Bound states of a waveguide link with two leads

· · · · A → · ·
· B · C D · · ·
← E · F G · · ·
· H I J K L M N
· · O · P · · ·

A to P are unit squares. Each arrow continues its row or column to infinity. With hard walls, bound the eigenvalues λₙ of −∇² below the continuum.

Bounds are rounded outwards (lower ones down, upper ones up). Gaps and binding energies come from the printed numbers.

The leads are 1 wide, so the continuum's edge is π² = 9.869604. Hersch's method gives each shared border its own number p, and adds p∫ψ² over that border to the energy on one side and −p∫ψ² on the other, which changes nothing in total. Each piece then separates into intervals with these Robin coefficients at their ends (∞ at walls), and λ₁ is at least the lowest piece's level. The table gives each interval's two coefficients and its ground state, with rounded constants and coordinates measured within the piece, and adds up the exact levels, each rounded down.

piece | x ends: ground state | y ends: ground state | level ≥
A | (∞, 2.62): sin(2.40x) | (−1.78, ∞): sinh(1.65(1−y)) | 5.75 − 2.74 = 3.01
B | (∞, ∞): sin(πx) | (−2.64, ∞): sinh(2.61(1−y)) | 9.86 − 6.83 = 3.03
C | (∞, −0.27): sin(1.38x) | (−0.59, ∞): sin(1.06(1−y)) | 1.89 + 1.13 = 3.02
D | (0.27, ∞): sin(1.73(1−x)) | (−0.62, 1.78): sin(0.202(1−y) + 0.11) | 2.97 + 0.04 = 3.01
E | (2.62, ∞): sin(2.40(1−x)) | (−1.68, 2.64): sinh(1.65(1−y) + 0.73) | 5.75 − 2.73 = 3.02
F | (∞, 0.01): sin(1.58x) | (0.03, 0.59): cos(0.725y − 0.041) | 2.48 + 0.52 = 3.00
G | (−0.01, ∞): sin(1.56(1−x)) | (0.05, 0.62): cos(0.754y − 0.066) | 2.44 + 0.56 = 3.00
H | (∞, −1.57): sinh(1.38x) | (∞, 1.68): sin(2.22y) | −1.92 + 4.92 = 3.00
I | (1.57, −1.66): cosh(1.66x + 1.8) | (2.64, ∞): sin(2.40(1−y)) | −2.77 + 5.77 = 3.00
J | (1.66, −0.29): sin(0.776x + 0.44) | (∞, −0.03): sin(1.55y) | 0.60 + 2.40 = 3.00
K | (0.29, 2.62): sin(1.32(1−x) + 0.47) | (2.64, −0.05): sin(1.12y + 0.40) | 1.74 + 1.26 = 3.00
L | (−2.62, 2.62): exp(−2.62x) | (∞, ∞): sin(πy) | −6.87 + 9.86 = 2.99
M | (−2.62, 2.64): sinh(2.62(1−x) + 2.8) | (∞, ∞): sin(πy) | −6.87 + 9.86 = 2.99
N | (−2.64, ∞): sinh(2.61(1−x)) | (∞, ∞): sin(πy) | −6.83 + 9.86 = 3.03
O | (∞, ∞): sin(πx) | (∞, −2.64): sinh(2.61y) | 9.86 − 6.83 = 3.03
P | (∞, ∞): sin(πx) | (∞, −2.64): sinh(2.61y) | 9.86 − 6.83 = 3.03

The leads at A and E, with p = −2.62, have π² − 2.62² ≥ 3.00. So λ₁ ≥ 2.99.

Cutting off a lead 1.5 widths down with a Robin wall of coefficient κ leaves a tail that costs at least its threshold minus κ². So λₙ is at least the smaller of that and the cut region's n-th level, which finite elements bound by Lehmann–Goerisch. The same functions, with tails that decay at the rate κ, give upper bounds. Binding is the edge minus the upper bound.

n | κ | lower | upper | binding/edge | gap/binding
1 | 2.576 | 3.23225 | 3.23227 | 67.3% | 0.00030%
2 | 2.039 | 5.71027 | 5.71036 | 42.1% | 0.0022%
3 | 1.61 | 7.27491 | 7.27544 | 26.3% | 0.020%
4 | 1.324 | 8.11505 | 8.11529 | 17.8% | 0.014%
5 | 1.094 | 8.67042 | 8.67081 | 12.1% | 0.033%
6 | 0.5085 | 9.61057 | 9.61083 | 2.62% | 0.10%

Neumann cuts at the arrows' tails leave level 7 at or above 10.80, so exactly six levels lie below the edge. The maps give the trial probabilities in percent (uncertified), with the sign of ψ, or ± where both signs matter.

n = 1, with under 1% in the leads:
 ·  ·  · <1  ·  ·  ·
<1  ·  8  9  ·  ·  ·
<1  · 26 27  ·  ·  ·
<1 <1 13 16  1 <1 <1
 · <1  · <1  ·  ·  ·

n = 2, with under 1% in the leads:
  ·   ·   ·  −2   ·   ·   ·
 <1   · −16 −23   ·   ·   ·
 <1   ·  ±7  ±8   ·   ·   ·
 <1  +2 +13 +25  +2  <1  <1
  ·  <1   ·  +2   ·   ·   ·

n = 3, with 5% in the leads:
  ·   ·   ·  <1   ·   ·   ·
 +2   ·  <1  <1   ·   ·   ·
+25   ·  +1  −1   ·   ·   ·
+21 +30  +5  −4  −1  <1  <1
  ·  +5   ·  <1   ·   ·   ·

n = 4, with 9% in the leads:
  ·   ·   ·  +1   ·   ·   ·
 +4   ·  <1  +2   ·   ·   ·
+27   ·  −6  ±1   ·   ·   ·
 +3 −12 −11 +14  +4  <1  <1
  ·  −3   ·  +3   ·   ·   ·

n = 5, with 10% in the leads:
  ·   ·   · +18   ·   ·   ·
 −2   ·  ±2 +15   ·   ·   ·
 −7   · −11  −3   ·   ·   ·
 ±1 +12  ±2  +9  +3  <1  <1
  ·  +3   ·  +2   ·   ·   ·

n = 6, with 30% in the leads:
  ·   ·   · +22   ·   ·   ·
 +1   ·  −2  ±4   ·   ·   ·
 +2   ·  ±4  ±2   ·   ·   ·
 −3  −6 +10  ±5  −5  −1  <1
  ·  −2   ·  −1   ·   ·   ·